E⊗e Jahn–Teller model with spin–orbit splitting: bounds on ⟨σz⟩

A doublet (σz = ±1, σ₊ = σ₋† = |↑⟩⟨↓|) couples to the two circular components a and b of an untruncated vibration. In units of a's quantum,
H = a†a + b†b + 2.5σz + 0.6(aσ₊ + a†σ₋) + 0.6(b†σ₊ + bσ₋).
Enclose ⟨σz⟩ in the lowest of the states that H connects to |0,0,↑⟩ (no quanta in a, none in b).

Bounds are rounded outwards (lower ones down, upper ones up), and pivots are rounded down. Widths come from the printed numbers.

bσ₋ annihilates |0,0,↑⟩, and a†σ₋ and b†σ₊ alternately generate |0,0,↑⟩, |1,0,↓⟩, |1,1,↑⟩, |2,1,↓⟩, |2,2,↑⟩, …. In this chain d(n) = ⟨n|H|n⟩ and β(n) = ⟨n−1|H|n⟩², counting sites from 0.
|j,j,↑⟩: d(2j) = j + j + 2.5 = 2j + 2.5, β(2j) = 0.36j.
|j+1,j,↓⟩: d(2j+1) = (j+1) + j − 2.5 = 2j − 1.5, β(2j+1) = 0.36(j+1).
Thus d = 2.5, −1.5, 4.5, 0.5, 6.5, 2.5, 8.5, 4.5, … and β = 0, 0.36, 0.36, 0.72, 0.72, 1.08, 1.08, 1.44, ….

The lowest state is a trial state for H + εσz, whose lowest level therefore obeys E(ε) ≤ E(0) + ε⟨σz⟩. So E(0) is needed from above, and E(±ε) from below. The state ψ = (29, −200, 21, −9, 1) has Σψ² = 41364 and Σdψ² = 2102.5 − 60000 + 1984.5 + 40.5 + 6.5 = −55866, and the links subtract 2(5800√0.36 + 4200√0.36 + 189√0.72 + 9√0.72) ≥ 12336, so ⟨H⟩ ≤ (−55866 − 12336)/41364 ≤ −1.6488. Its own value of σz, (841 − 40000 + 441 − 81 + 1)/41364 ≈ −0.938, is no bound.

For ε = 0.05, d(2j) = 2j + 2.55 and d(2j+1) = 2j − 1.55. For any weight q > 0, a link can lower the energy by at most qψ(n)² + (β/q)ψ(n−1)², by a completed square. So H ≥ diag R, with R(n) = d(n) − q(n) − β(n+1)/q(n+1) and q(0) = 0. The weights q(2j) = 1.6j and q(2j+1) = 0.9(j+1) give
R(2j) = 2j + 2.55 − 1.6j − 0.4 = 0.4j + 2.15,
R(2j+1) = 2j − 1.55 − 0.9(j+1) − 0.225 = 1.1j − 2.675.
Beyond site 4, R(n) ≥ R(5) = −0.475 ≥ x = −1.6959, so there the pivots of H − x, eliminated inwards by p(n) = d(n) − x − β(n+1)/p(n+1), are at least q(n). From q(5) = 2.7, rounding down:
p(4): 8.2459 − 1.08/2.7 → 7.8459
p(3): 2.1459 − 0.72/7.8459 → 2.0541
p(2): 6.2459 − 0.72/2.0541 → 5.8953
p(1): 0.1459 − 0.36/5.8953 → 0.0848
p(0): 4.2459 − 0.36/0.0848 → 0.0006
All are positive, so E(0.05) ≥ −1.6959.

For ε = −0.05, d(2j) = 2j + 2.45 and d(2j+1) = 2j − 1.45. The same q gives R(2j) = 0.4j + 2.05 and R(2j+1) = 1.1j − 2.575. Beyond site 4, R(n) ≥ R(5) = −0.375 ≥ x = −1.6021, and from q(5) = 2.7:
p(4): 8.0521 − 1.08/2.7 → 7.6521
p(3): 2.1521 − 0.72/7.6521 → 2.058
p(2): 6.0521 − 0.72/2.058 → 5.7022
p(1): 0.1521 − 0.36/5.7022 → 0.0889
p(0): 4.0521 − 0.36/0.0889 → 0.0026
So E(−0.05) ≥ −1.6021.

Hence ⟨σz⟩ ≥ (−1.6959 + 1.6488)/0.05 = −0.942 and ⟨σz⟩ ≤ (−1.6488 + 1.6021)/0.05 = −0.934. With more digits in the energies:
last site kept | ε | lower | upper | width/range of σz
2 | ±0.1 | −0.981 | −0.896 | 0.043
2 | ±0.01 | −1.34 | −0.54 | 0.40
2 | ±0.001 | −4.90 | 3.02 | 4.0
4 | ±0.1 | −0.9413 | −0.9360 | 0.0027
4 | ±0.01 | −0.9399 | −0.9377 | 0.0011
4 | ±0.001 | −0.947 | −0.930 | 0.0085
7 | ±0.1 | −0.9412 | −0.9361 | 0.0026
7 | ±0.01 | −0.93902 | −0.93851 | 2.6e-4
7 | ±0.001 | −0.938792 | −0.938741 | 2.6e-5

The curvature −E″(0) ≈ 0.050 adds about 0.050|ε| to the width at small ε, while errors in the energies are divided by |ε|. From the row with last site 7 and ε = ±0.001, −0.938792 ≤ ⟨σz⟩ ≤ −0.938741.